The transverse-field Ising model on a polyhedron of 4 triangles, 4 quadrilaterals and 2 pentagons, at Γ = 1.5

With Pauli matrices on 11 sites, H = C − Γ Σ Xᵢ and C = Σ J ZᵢZⱼ over 19 bonds:
J = 1 on the path 1–2–…–11, 1–6, 1–8, 2–5, 3–9, 4–9, 4–10, 5–11, 6–8, 7–11
Bound the lowest energy E₀.

Bounds are rounded outwards (lower ones down, upper ones up), and the values g(b) are rounded down before they are summed. Errors come from the printed bounds.

C is least, −13, in 6 configurations, such as {1,3,5,7,10} down, which frustrates 4–9, 6–8, 8–9. So −13 − 11×1.5 = −29.5 ≤ E₀ ≤ −16.5, the energy with every X = 1. Give each site half of its bonds' energy, of size at most ½Σ|J|. Xᵢ anticommutes with that, so E₀ ≥ −6×√(1.5² + 1.5²) − 5×√(1.5² + 2²) ≥ −25.228. That ignores frustration. Sharing out only 0.8C, and bounding the rest by C's minimum, E₀ ≥ −0.2×13 − 6×√(1.5² + 1.2²) − 5×√(1.5² + 1.6²) ≥ −25.092.

No off-diagonal element is positive, so E₀ ≥ min Hψ/ψ over configurations, for any ψ > 0 (Barta). Take ψ = r^(C/2) with r = 0.769. If flipping site i raises C by 2bᵢ, then Hψ/ψ = Σ g(bᵢ) with g(b) = −b/2 − 1.5×0.769ᵇ, which is at least −2.525 at b = 4, −2.183 at 3, −1.888 at 2, −1.654 at 1, −1.5 at 0, −1.451 at −1, −1.537 at −2, −1.799 at −3, −2.29 at −4. The worst configuration at each value of C:
C | configurations | down spins of the worst | Hψ/ψ
−13 | 6 | {1,3,5,7,10} | g(4) + 6g(3) + 2g(2) + 2g(0) ≥ −22.399
−11 | 8 | {1,3,5,7,9} | g(4) + 3g(3) + 4g(2) + 2g(1) + g(−1) ≥ −21.385
−9 | 26 | {1,3,5,7,8,9,10} | 3g(4) + 2g(3) + 4g(1) + 2g(−2) ≥ −21.631
−7 | 104 | {1,3,5,7} | g(4) + 4g(3) + g(2) + g(1) + 2g(0) + g(−2) + g(−3) ≥ −21.135
−5 | 214 | {1,3,5,6,7,8,10} | 4g(3) + 3g(2) + 2g(−1) + g(−2) + g(−4) ≥ −21.125
−3 | 332 | {2,4,6} | 2g(4) + g(3) + g(2) + 2g(1) + 2g(−1) + 2g(−2) + g(−3) ≥ −20.204
−1 | 388 | {1,3,4,5,7,8,9,10} | g(4) + 2g(3) + g(2) + 2g(1) + 2g(−1) + g(−2) + 2g(−4) ≥ −21.106
1 | 336 | {2,6,8} | 2g(3) + 2g(2) + g(1) + g(0) + g(−1) + g(−2) + 2g(−3) + g(−4) ≥ −20.172
3 | 268 | {2,6,7} | g(3) + g(2) + 2g(1) + 2g(0) + 2g(−1) + g(−3) + 2g(−4) ≥ −19.66
5 | 192 | {2,4} | g(4) + g(3) + g(1) + g(0) + 2g(−1) + g(−2) + 2g(−3) + 2g(−4) ≥ −20.479
7 | 98 | {1,3…10} | 2g(3) + g(0) + 4g(−1) + 4g(−4) ≥ −20.83
9 | 40 | {3,4} | g(2) + g(1) + g(0) + 2g(−1) + g(−2) + 3g(−3) + 2g(−4) ≥ −19.458
11 | 22 | {4} | g(4) + 2g(−1) + 2g(−2) + 4g(−3) + 2g(−4) ≥ −20.277
13 | 12 | {2} | g(3) + 2g(−1) + g(−2) + 3g(−3) + 4g(−4) ≥ −21.179
19 | 2 | {} | 6g(−3) + 5g(−4) ≥ −22.244
So Barta's bound is E₀ ≥ −22.399.

The eigenvector certifies −19.88797 ≤ E₀ ≤ −19.88796. It has mean X ≈ 0.73, and weight ≈ 0.27 on the 6 minima of C. Optimized Barta and Rayleigh bounds, with sizes counted after symmetry, and errors from that upper end relative to the 3.38796 that it gains below −16.5:
  log ψ ∝ C (1 parameter): −22.375 (73%) and −19.523 (11%)
  a weight per bond (7 parameters): −21.690 (53%) and −19.620 (7.9%)
  + ZᵢZⱼ at distance 2 (17 parameters, 0.1 s): −20.479 (17%) and −19.836 (1.5%)
  + all ZᵢZⱼ (20 parameters): −20.319 (13%) and −19.863 (0.74%)
  + any function of each bᵢ (28 parameters, 0.2 s): −20.144 (7.6%) and −19.874 (0.41%)
Minimizing ⟨H⟩ subject only to ⟨O†O⟩ ≥ 0 needs no enumeration. It gives −20.383 (15%; 65 moments) with O spanned by 1 and single Paulis, −20.383 (15%; 148 moments) with bond ZZ too and −19.953 (1.9%; 998 moments, 1 s) with all bond strings.

The two simple lower bounds at other fields, each retuned, with wC shared out among the sites and the rest bounded by C's minimum:
Γ | w | anticommutation ≥ | r | Barta ≥ | E₀ ≤
0.25 | 0.15 | −15.03 | 0.5 | −13.83 | −13.48
1 | 0.55 | −21.07 | 0.7051 | −18.35 | −16.48
3 | 1 | −38.16 | 0.8607 | −36.57 | −34.51
10 | 1 | −111.67 | 0.9524 | −111.23 | −110.46